Four spin-½ fermions in a tilted box with a barrier, in one dimension

Four spin-½ fermions (ħ = m = 1) move in the continuum between hard walls at x = ±4, in the potential v(x) = 0.2x + 0.5χ[−0.25, 0.25], where χ is 1 on its interval and 0 elsewhere. They have the softened dipolar repulsion w(r) = 1/(r² + 0.5625)^(3/2). E is the lowest singlet, and E′ the lowest triplet.

Bounds, including those on w, one-particle levels and Onsager's cost, are rounded outwards (lower ones down, upper ones up). Gaps come from the printed numbers.

The lowest one-particle levels are:
orbital | free wavenumber | energy to first order in v | certified at least
1 | (1/8)π | 0.077 + 0.062 | −0.153
2 | (1/4)π | 0.308 + 0.001 | 0.386
3 | (3/8)π | 0.694 + 0.061 | 0.750
4 | (1/2)π | 1.234 + 0.003 | 1.314
5 | (5/8)π | 1.928 + 0.058 | 1.983
Dropping w gives E ≥ −2 × 0.153 + 2 × 0.386 = 0.466, and w ≥ w(8) ≥ 0.001 for each of six pairs raises that to 0.472.

Onsager: w is positive definite, so the four particles with countercharges 0.7, 0.8, 0.7 and 0.6 at −3, −1.5, 0.25 and 2.25 have energy ≥ 0, self-terms included. In place of their repulsion, v gains 0.7w(|x + 3|) + 0.8w(|x + 1.5|) + 0.7w(|x − 0.25|) + 0.6w(|x − 2.25|), at a cost of ½(4 + 0.7² + 0.8² + 0.7² + 0.6²)w(0) + 0.56w(1.5) + 0.56w(1.75) + 0.42w(2) + 0.49w(3.25) + 0.48w(3.75) + 0.42w(5.25) ≤ 7.355. The new levels give E ≥ 2 × 1.404 + 2 × 1.593 − 7.355 = −1.361, worse than dropping w.

A preliminary trial state gives E ≤ 2.42. Bazley's inequality w ≥ P[P(w + c)⁻¹P]⁻¹P − c holds for any projection P and shift c > 0. If P keeps the orbital products with energy under the cutoff 2.42 + 6c, all others stay at or above 2.42, and a finite matrix gives the bound. Projected singly, the pairs in the orbitals (1,1,2,2), even or odd under exchange, would trade means for harmonic means:
pair | number | ⟨w⟩ | 1/⟨1/(w + 0.05)⟩ − 0.05
(1,1) even | 1 | 0.963 | 0.341
(1,2) odd | 3 | 0.374 − 0.232 ≈ 0.142 | 0.058
(1,2) even | 1 | 0.374 + 0.232 ≈ 0.606 | 0.107
(2,2) even | 1 | 0.622 | 0.114
First order is about 0.466 + 0.963 + 3 × 0.142 + 0.606 + 0.622 ≈ 3.083. The cutoff 2.72 keeps 16 singlets and gives 1.885. The best trial state's main configurations in the first eight orbitals have these uncertified weights.
orbitals | energy | in that matrix's lowest state | in the best trial state
(1,1,2,2) | −2 × 0.153 + 2 × 0.386 = 0.466 | 0.6463 | 0.5101
(1,1,2,3) | −2 × 0.153 + 0.386 + 0.750 = 0.830 | 0.2613 | 0.2947
(1,1,2,4) | −2 × 0.153 + 0.386 + 1.314 = 1.394 | 0.0532 | 0.0698
(2,2,3,3) | 2 × 0.386 + 2 × 0.750 = 2.272 | 0.0140 | 0.0268
(1,1,4,4) | −2 × 0.153 + 2 × 1.314 = 2.322 | 0.0067 | 0.0179
(1,1,2,5) | −2 × 0.153 + 0.386 + 1.983 = 2.063 | 0.0033 | 0.0086
(1,2,3,5) | −0.153 + 0.386 + 0.750 + 1.983 = 2.966 | left out | 0.0078
all others | – | 0.0152 | 0.0643

Rayleigh–Ritz gives upper bounds, and gaps are relative to w's effect, 1.93.
c | cutoff | states | lower | upper | gap | time
0.05 | 2.72 | 16 | 1.88 | 2.58 | 36% | 30 ms
0.3 | 4.22 | 44 | 2.22 | 2.46 | 12% | 50 ms
0.7 | 6.62 | 122 | 2.348 | 2.415 | 3.5% | 50 ms
1.5 | 11.42 | 403 | 2.390 | 2.402 | 0.62% | 0.15 s
3 | 20.42 | 1422 | 2.3983 | 2.3997 | 0.073% | 1.4 s
At the fixed cutoff 11.42, c = 0.075 gives 2.3622, c = 0.75 gives 2.3842, c = 1.5 gives 2.3901 and c = 1.65 gives only the omitted states' 11.42 − 6 × 1.65 = 1.52. Altogether 2.3983 ≤ E ≤ 2.3997.

The same method encloses the other states.
state | bound without w | main orbitals and weight | lower | upper | minus E
lowest triplet | 0.830 | (1,1,2,3), 66% | 2.5527 | 2.5583 | [0.1530, 0.1600]
lowest quintet | 2.297 | (1,2,3,4), 95% | 3.16778 | 3.16798 | [0.76808, 0.76968]
The ratio of the quintet's excitation energy to the triplet's lies in [4.80, 5.04].

Other repulsions give:
w | E | E′ − E
0.1/(r² + 0.5625)^(3/2) | [0.72022, 0.72056] | [0.32140, 0.32204]
0.25/(r² + 0.5625)^(3/2) | [1.0630, 1.0645] | [0.2739, 0.2769]
0.5/(r² + 0.5625)^(3/2) | [1.5677, 1.5712] | [0.2153, 0.2269]
1.5/(r² + 0.5625)^(3/2) | [3.0409, 3.0497] | [0.1033, 0.1251]